Counting the bound states of a sech-type well in four-dimensional hyperbolic space

(a) A particle in four-dimensional hyperbolic space of curvature −1 has H = −∇² + V with V = −12 sech²r + 4 sech⁴r + 2 sech⁶r (ħ²/2m = 1), where r is the distance from a fixed point. How many levels E₀ < E₁ < … lie below the continuum among radial states? Also enclose the highest of them.
(b) As in (a), with V = −12 sech²r + 4 sech⁴r + 6 sech⁶r.
(c) As in (a), with V = −12 sech²r + 4 sech⁴r + 16 sech⁶r.

Bounds are rounded outwards (lower ones down, upper ones up). Gaps and percentages come from the rounded numbers as printed.

(a) All levels below are those among radial states. Here ∇²ψ = ψ″ + 3ψ′ coth r, with weight sinh³r. Put y = sech²r ∈ (0, 1], so that y′ = −2y tanh r, tanh²r = 1 − y and V = −12y + 4y² + 2y³. The continuum starts at 9/4, which is also the min–max value of any level that doesn't exist.

The Pöschl–Teller potential V₀ = −12y has levels eₙ = 9/4 − (3/2 − 2n)² for n < 3/4, and a continuum from 9/4. Since
  V − V₀ = 4y² + 2y³ ≥ 0
min–max gives E₁ ≥ 9/4. So there is at most one level among radial states.

The state ψ = (sech r)^a has ⟨yⁿ⁺¹⟩/⟨yⁿ⟩ = (2a + 2n − 3)/(2a + 2n + 1), and kinetic energy 4a²/(2a + 1). So ⟨H⟩ = 4a²/(2a + 1) − 12(2a − 3)/(2a + 1) + 4(2a − 1)(2a − 3)/((2a + 1)(2a + 3)) + 2(2a − 1)(2a − 3)/((2a + 3)(2a + 5)), which has a minimum near a = 2.44, and a = 5/2 gives E₀ ≤ 25/6 − 4 + 2/3 + 1/5 = 31/30 < 1.0334. That is below 9/4, so the count among radial states is exactly one.

For real W(r), integrating ‖ψ′ + Wψ‖² by parts gives H = A†A + U, with A = d/dr + W and U = V + div W − W², where div W = W′ + 3W coth r. As A†A ≥ 0, E₀ ≥ inf U, and a number lies under U if the difference can be written with no negative term. With W = (a + by + ky²) tanh r, U = 3a − a² + (a² − 2ab + a + b − 12)y + (2ab − 2ak − b² + 3b − k + 4)y² + (2ak + b² − 2bk + 5k + 2)y³ + (2bk − k²)y⁴ + k²y⁵, and inf U is largest near a = 2.61, b = −0.599 and k = −0.247. For W = (261/100 − 3y/5 − 6y²/25) tanh r,
  div W = 783/100 + 201y/100 − 39y²/25 − 6y³/5 and W² = 68121/10000 − 99441y/10000 + 2799y²/1250 + 738y³/625 − 144y⁴/625 − 36y⁵/625
  U = 10179/10000 − 459y/10000 + 251y²/1250 − 238y³/625 + 144y⁴/625 + 36y⁵/625
  U − 76/75 = (y − 1/2)²[(35912/223125)(y − 357/1072)² + 28348y²/223125 + 36y³/625] + (3/800)(y − 1/6)² ≥ 0
so E₀ ≥ 76/75 > 1.0133.

So 1.0133 ≤ E₀ ≤ 1.0334, a gap of 1.6% of its binding energy (1.23). Numerically (uncertified) E₀ ≈ 1.01575. On the same scale the lower bound misses it by 0.20%, and the upper by 1.4%.

(b) Put y = sech²r ∈ (0, 1], so that y′ = −2y tanh r, tanh²r = 1 − y and V = −12y + 4y² + 6y³.

The Pöschl–Teller potential V₀ = −12y has levels eₙ = 9/4 − (3/2 − 2n)² for n < 3/4, and a continuum from 9/4. Since
  V − V₀ = 4y² + 6y³ ≥ 0
min–max gives E₁ ≥ 9/4. So there is at most one level among radial states.

Take ψ = (1 − y/2)φ with φ = (sech r)^(5/2), so that ψ′/φ = (9y/4 − 5/2) tanh r. Averaging over the normalized φ², ⟨yⁿ⁺¹⟩/⟨yⁿ⟩ = (n + 1)/(n + 3), so ⟨y⟩ = 1/3, ⟨y²⟩ = 1/6, ⟨y³⟩ = 1/10, ⟨y⁴⟩ = 1/15 and ⟨y⁵⟩ = 1/21. Then
  norm = ⟨1 − y + y²/4⟩ = 1 − 1/3 + 1/24 = 17/24
  kinetic = ⟨25/4 − 35y/2 + 261y²/16 − 81y³/16⟩ = 25/4 − 35/6 + 87/32 − 81/160 = 631/240
  potential = ⟨−12y + 16y² − y³ − 5y⁴ + 3y⁵/2⟩ = −4 + 8/3 − 1/10 − 1/3 + 1/14 = −178/105
and E₀ ≤ (631/240 − 178/105)/(17/24) = 1569/1190 < 1.3185. That is below 9/4, so the count among radial states is exactly one.

With W = (a + by) tanh r, U = 3a − a² + (a² − 2ab + a + b − 12)y + (2ab − b² + 3b + 4)y² + (b² + 6)y³, and inf U is largest near a = 2.51 and b = −1.12. For W = (5/2 − 9y/8) tanh r,
  div W = 15/2 + 11y/8 − 27y²/8 and W² = 25/4 − 95y/8 + 441y²/64 − 81y³/64
  U = 5/4 + 5y/4 − 401y²/64 + 465y³/64
  U − 6/5 = 1/20 + 5y/4 − 401y²/64 + 465y³/64 = (465/64)y(y − 9/20)² + (35/128)(y − 2/5)² + (1/160 − 13y/5120) ≥ 0
so E₀ ≥ 6/5 = 1.2.

So 1.2000 ≤ E₀ ≤ 1.3185, a gap of 13% of its binding energy (0.932). Numerically (uncertified) E₀ ≈ 1.31795. On the same scale the lower bound misses it by 13%, and the upper by 0.059%.

(c) Put y = sech²r ∈ (0, 1], so that y′ = −2y tanh r, tanh²r = 1 − y and V = −12y + 4y² + 16y³.

The Pöschl–Teller potential V₀ = −12y has levels eₙ = 9/4 − (3/2 − 2n)² for n < 3/4, and a continuum from 9/4. Since
  V − V₀ = 4y² + 16y³ ≥ 0
min–max gives E₁ ≥ 9/4. So there is at most one level among radial states.

Take ψ = (1 − 2y/3)φ with φ = (sech r)^(13/6), so that ψ′/φ = (25y/9 − 13/6) tanh r. Averaging over the normalized φ², ⟨yⁿ⁺¹⟩/⟨yⁿ⟩ = (3n + 2)/(3n + 8), so ⟨y⟩ = 1/4, ⟨y²⟩ = 5/44, ⟨y³⟩ = 5/77, ⟨y⁴⟩ = 5/119 and ⟨y⁵⟩ = 1/34. Then
  norm = ⟨1 − 4y/3 + 4y²/9⟩ = 1 − 1/3 + 5/99 = 71/99
  kinetic = ⟨169/36 − 1807y/108 + 1600y²/81 − 625y³/81⟩ = 169/36 − 1807/432 + 2000/891 − 3125/6237 = 75017/33264
  potential = ⟨−12y + 20y² + 16y³/3 − 176y⁴/9 + 64y⁵/9⟩ = −3 + 25/11 + 80/231 − 880/1071 + 32/153 = −152/153
and E₀ ≤ (75017/33264 − 152/153)/(71/99) < 1.7594. That is below 9/4, so the count among radial states is exactly one.

With W = (a + by) tanh r, U = 3a − a² + (a² − 2ab + a + b − 12)y + (2ab − b² + 3b + 4)y² + (b² + 16)y³, and inf U is largest near a = 2.31 and b = −1.90. For W = (23/10 − 19y/10) tanh r,
  div W = 69/10 + 2y/5 − 57y²/10 and W² = 529/100 − 1403y/100 + 247y²/20 − 361y³/100
  U = 161/100 + 243y/100 − 281y²/20 + 1961y³/100
  U − 25/16 = (1961/100)y(y − 3/8)² + (263/400)(y − 1/4)² + 41/6400 + 7y/6400 ≥ 0
so E₀ ≥ 25/16 = 1.5625.

So 1.5625 ≤ E₀ ≤ 1.7594, a gap of 40% of its binding energy (0.493). Numerically (uncertified) E₀ ≈ 1.75704. On the same scale the lower bound misses it by 39%, and the upper by 0.48%.